Anticommutation bounds for Ising bonds with mixed axes on a 2×5 grid

With Pauli matrices X, Y, Z on 10 sites, H is the sum of
−XᵢXⱼ on i–j = 1–2, 1–6, 2–3, 3–4, 4–5, 5–10, 6–7, 7–8, 8–9, 9–10
−ZᵢZⱼ on i–j = 2–7, 3–8, 4–9
Bound its lowest eigenvalue E₀.

Bounds, including those on the stars' eigenvalues, are rounded outwards (lower ones down, upper ones up). Percentages come from the printed bounds.

The 13 terms alone give E₀ ≥ −13×1 = −13. If strings P anticommute in pairs, (Σ cP)² = Σ c². Split H into such groups, and add up their minima:
  −X₁X₂ − Z₂Z₇ ≥ −√2
  −X₂X₃ − Z₃Z₈ ≥ −√2
  −X₄X₅ − Z₄Z₉ ≥ −√2
  the 7 terms left, one by one, ≥ −7
So E₀ ≥ −3×√2 − 7×1 ≥ −11.243.

Halving some terms between two groups does better:
  −X₁X₂ − 0.5Z₂Z₇ ≥ −√1.25
  −X₂X₃ − 0.5Z₂Z₇ ≥ −√1.25
  −X₃X₄ − 0.5Z₃Z₈ ≥ −√1.25
  −X₄X₅ − 0.5Z₄Z₉ ≥ −√1.25
  −X₇X₈ − 0.5Z₃Z₈ ≥ −√1.25
  −X₈X₉ − 0.5Z₄Z₉ ≥ −√1.25
  the 4 terms left, one by one, ≥ −4
So E₀ ≥ −6×√1.25 − 4×1 ≥ −10.709.

Or split H into stars, each with half of each of one site's bonds. Their lowest eigenvalues are at least −1 for {1,5,6,10} and −1.119 for {2,3,4,7,8,9}, so E₀ ≥ −10.714.

From above, take a stabilizer state with X₁X₂ = X₁X₆ = X₂X₃ = X₃X₄ = X₄X₅ = X₅X₁₀ = X₆X₇ = X₇X₈ = X₈X₉ = +1. Then X₉X₁₀ = X₁X₂·X₁X₆·X₂X₃·X₃X₄·X₄X₅·X₅X₁₀·X₆X₇·X₇X₈·X₈X₉ = +1. The other 3 terms average 0, as each anticommutes with one of these (Z₂Z₇ with X₁X₂, Z₃Z₈ with X₂X₃, Z₄Z₉ with X₃X₄). So E₀ ≤ −10×1 = −10.

Diagonalization certifies −10.37680 ≤ E₀ ≤ −10.37679. Relative to that upper bound, the groups are 3.2% off, the stars 3.2% and the stabilizer state 3.6%. A moment bound minimizes ⟨H⟩ requiring only ⟨O†O⟩ ≥ 0, for O in the span of 1 and:
  the 30 single Paulis (19 moments after symmetry): no gain over −13
  the 13 terms, knowing only which anticommute (Lovász): E₀ ≥ −10.545, 1.6% off
  the terms, with their true products (28 moments): E₀ ≥ −10.545, 1.6% off
  + all strings on a site or bond (70 moments, 0.1 s): E₀ ≥ −10.413, 0.35% off
  + products of touching terms (117 moments, 0.2 s): E₀ ≥ −10.37680, <0.001% off
  + products of any two terms (282 moments, 0.5 s): E₀ ≥ −10.37680, <0.001% off

Uncertified means of each type of term:
term | Lovász | last relaxation | a ground state
XX | 0.949 | 0.962 | 0.962
ZZ | 0.351 | 0.252 | 0.252